13 electrons in a two-dimensional parabolic dot

N = 13 electrons have H = Σ½(pᵢ² + rᵢ²) + ΣV(rᵢⱼ) on ℝ², in oscillator units, with V = 2/r for each of 78 pair distances r. The ratio of the oscillator length to the effective Bohr radius is thus 2. E is the ground-state energy.

Bounds are rounded outwards (lower ones down, upper ones up). Gaps come from the printed numbers.

Filling shells gives 2 × 1 + 4 × 2 + 6 × 3 + 1 × 4 = 32 for V = 0, of which 31 is internal. Keeping fractions x of the internal kinetic energy and y of the trap leaves 31√(xy).

Tangent: convexity in r² gives 1/r ≥ 3/(2 × 3.25) − r²/(2 × 3.25³). Over 78 pairs that uses 13 × 2/3.25³ = 0.75740 of the trap, so E ≥ 1 + 31√0.24260 + 234/3.25, at least 88.26.

Pairs: give them 0.5 of the kinetic energy and 0.89 of the trap, as 1p²/13 + 0.89r²/26 + 2/r each. Its levels are certified to be at least 1.0624 if even and 1.0709 if odd, and the Young diagram [2⁶,1] allows the most even pairs, (78 − 30)/2 = 24. So E ≥ 1 + 31√(0.5 × 0.11) + 24 × 1.0624 + 54 × 1.0709 ≥ 91.59. Giving them everything, as Hall and Post do, yields 91.29.

Onsager: centre a countercharge 13 on the centre of mass, ρ = 0, with surface density ∝ √(4.3² − ρ²). In the plane its potential is at least 9.75π(1 − ρ²/36.98)/4.3, and its self-energy is 50.7π/4.3. Spreading each electron on a sphere of radius 4.3/√39 costs at most √39/4.3. As field energy is positive, ΣV + 0.77051 × ½Σρᵢ² ≥ 2 × (55.562 − 18.880) up to rounding, so E ≥ 1 + 31√0.22949 + 73.364, at least 89.21.

From above, average the C(8, 1) determinants of least quanta at internal frequency Ω. By relative quanta q, with 1/r in units of √(πΩ/2):
q | pairs | ⟨1/r⟩ | product
0 | 377/32 | 1 | 11.781
1 | 1137/32 | 1/2 | 17.766
2 | 153/16 | 1/2 | 4.781
3 | 273/16 | 3/8 | 6.398
4 | 85/32 | 3/8 | 0.996
5 | 45/32 | 5/16 | 0.439
The sum is 42.161, so the energy is 1 + 15.5(Ω + 1/Ω) + 105.682√Ω, and Ω = 0.39 gives E ≤ 112.79.

Relative to the shift 112.79 − 32, the gaps are 30% for the tangent, 26% for pairs and 29% for Onsager, so 91.59 ≤ E ≤ 112.79.

For other N:
N | free | tangent point | tangent bound | radius | Onsager | Ω | upper
6 | 10 | 2.55 | 23.37 | 3.55 | 20.79 | 0.44 | 29.42
12 | 28 | 3.15 | 76.86 | 4.2 | 76.79 | 0.4 | 98.04
14 | 36 | 3.3 | 100.17 | 4.4 | 102.32 | 0.39 | 128.24
26 | 90 | 4 | 283.28 | 5.25 | 312.43 | 0.35 | 368.18